Order of two Bloch levels at k = (1, 0, 0) in a base-centred orthorhombic lattice with space group Cmmm

A particle in the infinite continuum has H = −∇² + V, with

V = 0.4 C₁ + 0.3 C₂
C₁ = cos x cos y
C₂ = cos x cos y cos z

The coordinates are the phases bᵢ·r of the conventional cell's reciprocal basis, so ∇² = ∂x² + 1.5∂y² + 2∂z², with energies in units of ħ²b₁²/2m. Reciprocal vectors G = (h, j, l) have integer entries with h + j even, and |G|² = h² + 1.5j² + 2l².

At Bloch vector k = (1, 0, 0), sector A is even under (x, y, z) → (−x, y, −z), (x, y, −z) and (x, −y, z). Sector B is even under (x, −y, z), and odd under (−x, y, z) and (−x, −y, −z). Bound their lowest levels, E_A and E_B, and Δ = E_B − E_A.

Bounds are rounded outwards (lower ones down, upper ones up). Percentages and bounds on Δ come from the printed numbers.

Term by term, V ≥ v = −(0.4×1 + 0.3×1) = −0.7.

Sector A has symmetrized waves of kinetic energy 1, 1.5, 3, …, of which eight are needed.

function | kinetic energy t | mean square
f₁ = cos x | 1 | 1/2
f₂ = cos y | 1.5 | 1/2
f₃ = cos x cos z | 3 | 1/4
f₄ = cos y cos z | 3.5 | 1/4
f₅ = cos 2x cos y | 5.5 | 1/4
f₆ = cos x cos 2y | 7 | 1/4
f₇ = cos 2x cos y cos z | 7.5 | 1/8
f₈ = cos x cos 2y cos z | 9 | 1/8

C₁f₁ = (1/2) f₂ + (1/2) f₅
C₂f₁ = (1/2) f₄ + (1/2) f₇
Vf₁ = 0.2 f₂ + 0.15 f₄ + 0.2 f₅ + 0.15 f₇
C₁f₂ = (1/2) f₁ + (1/2) f₆
C₂f₂ = (1/2) f₃ + (1/2) f₈
Vf₂ = 0.2 f₁ + 0.15 f₃ + 0.2 f₆ + 0.15 f₈

So f₁ has energy θ = 1, and squared couplings (after normalization) w₂ = 0.2² = 0.04, w₄ = 0.15²/2 = 0.01125, w₅ = 0.2²/2 = 0.02 and w₇ = 0.15²/4 = 0.005625. Orthogonal to f₁ and f₂, H ≥ t + v ≥ 3 − 0.7 = 2.3. So E = 0.917 is a lower bound if the Schur complement of H − E on f₁ and f₂ is nonnegative. Each other function lowers that by at most the product of its couplings over t + v − E, which leaves 1/2 × [[a, b], [b, c]], with
a = 0.083 − 0.01125/1.883 − 0.02/3.883 − 0.005625/5.883 ≥ 0.0709
c = 0.583 − 0.01125/1.383 − 0.02/5.383 − 0.005625/7.383 ≥ 0.5703
b = 0.2
As a > 0 and ac ≥ b², E_A ≥ 0.917. From above, f₁ + u f₂ has energy (1 + 0.4 u + 1.5 u²)/(1 + u²), and u = −0.35 gives E_A ≤ 0.930.

Sector B starts at t = 1, 3, 5.5, …, of which ten are needed.

function | t | mean square
g₁ = sin x | 1 | 1/2
g₂ = sin x cos z | 3 | 1/4
g₃ = sin 2x cos y | 5.5 | 1/4
g₄ = sin x cos 2y | 7 | 1/4
g₅ = sin 2x cos y cos z | 7.5 | 1/8
g₆ = sin 3x | 9 | 1/2
g₇ = sin x cos 2y cos z | 9 | 1/8
g₈ = sin 3x cos z | 11 | 1/4
g₉ = sin 3x cos 2y | 15 | 1/4
g₁₀ = sin 3x cos 2y cos z | 17 | 1/8

C₁g₁ = (1/2) g₃
C₂g₁ = (1/2) g₅
Vg₁ = 0.2 g₃ + 0.15 g₅
C₁g₃ = (1/4) g₁ + (1/4) g₄ + (1/4) g₆ + (1/4) g₉
C₂g₃ = (1/4) g₂ + (1/4) g₇ + (1/4) g₈ + (1/4) g₁₀
Vg₃ = 0.1 g₁ + 0.075 g₂ + 0.1 g₄ + 0.1 g₆ + 0.075 g₇ + 0.075 g₈ + 0.1 g₉ + 0.075 g₁₀

Here θ = 1, and w₃ = 0.2²/2 = 0.02 and w₅ = 0.15²/4 = 0.005625. Keeping g₁ and g₃, with E = 0.9945 below 3 − 0.7:
a = 0.0055 − 0.005625/5.8055 ≥ 0.00453
c = 2.25275 − 0.0028125/1.3055 − 0.005/5.3055 − (73/6400)/7.3055 − 0.0028125/9.3055 − 0.005/13.3055 − (9/6400)/15.3055 ≥ 2.24732
b = 0.1
As a > 0 and ac ≥ b², E_B ≥ 0.9945. From above, g₁ + u g₃ has energy (1 + 0.2 u + 2.75 u²)/(1 + 0.5 u²), and u = −0.044 gives E_B ≤ 0.9956.

So far 0.0645 ≤ Δ ≤ 0.0786, which already puts A lower. Now let P project on a sector's n functions of least kinetic energy, listed above or not. Ritz's upper bound ignores the rest. Schur's lower bound keeps the couplings to them, but lowers V to −0.7 among them. Aronszajn's lowers W = V + 0.7 ≥ 0 to WP(PWP)⁻¹PW, and also bounds the second level, which Temple's inequality needs.

sector | n | Ritz (upper) | Schur | Aronszajn | Temple | (upper − best lower)/splitting | time
A | 1 | 1.00 | 0.67 | 0.71 | 0.40 | 386% | 6 ms
A | 3 | 0.930 | 0.917 | 0.917 | 0.870 | 17% | 5 ms
A | 7 | 0.91979 | 0.91962 | 0.91963 | 0.91791 | 0.21% | 6 ms
A | 16 | 0.91964391 | 0.91964314 | 0.91964315 | 0.91962552 | 0.0010% | 6 ms
B | 1 | 1.0000 | 0.9937 | 0.9938 | 0.9802 | 8.3% | 5 ms
B | 3 | 0.99556 | 0.99457 | 0.99458 | 0.99270 | 1.3% | 5 ms
B | 8 | 0.9946813 | 0.9946779 | 0.9946779 | 0.9946618 | 0.0045% | 6 ms
B | 19 | 0.99467812 | 0.99467810 | 0.99467810 | 0.99467801 | 2.7×10⁻⁵% | 7 ms

Hence 0.07503419 ≤ Δ ≤ 0.07503497, and A is lower. Among all the levels at this k (uncertified), E_A is band 1 and E_B is band 2.

First-order perturbation theory gives Δ = 0, missing the splitting. Second order gives 1 − 0.04/0.5 − 0.01125/2.5 − 0.02/4.5 − 0.005625/6.5 ≈ 0.910190 for A, which is provably too low, by about 13% of |Δ|. For B it gives 1 − 0.02/4.5 − 0.005625/6.5 ≈ 0.994690, which is provably too high, by about 0.016% of |Δ|.

Against E_B ≈ 0.994678106 (from a more precise calculation), at n = 8 the Ritz value, 0.994681265, is 0.000003159 too high and the Schur bound, 0.994677911, is 0.000000195 too low. The omitted part of the state has mean kinetic energy 13 and mean potential −0.02 (uncertified), where the bound assumes −0.7. Giving every omitted function the least of their kinetic energies, 11, makes the Schur bound 0.994677081, which multiplies its error by 5.3.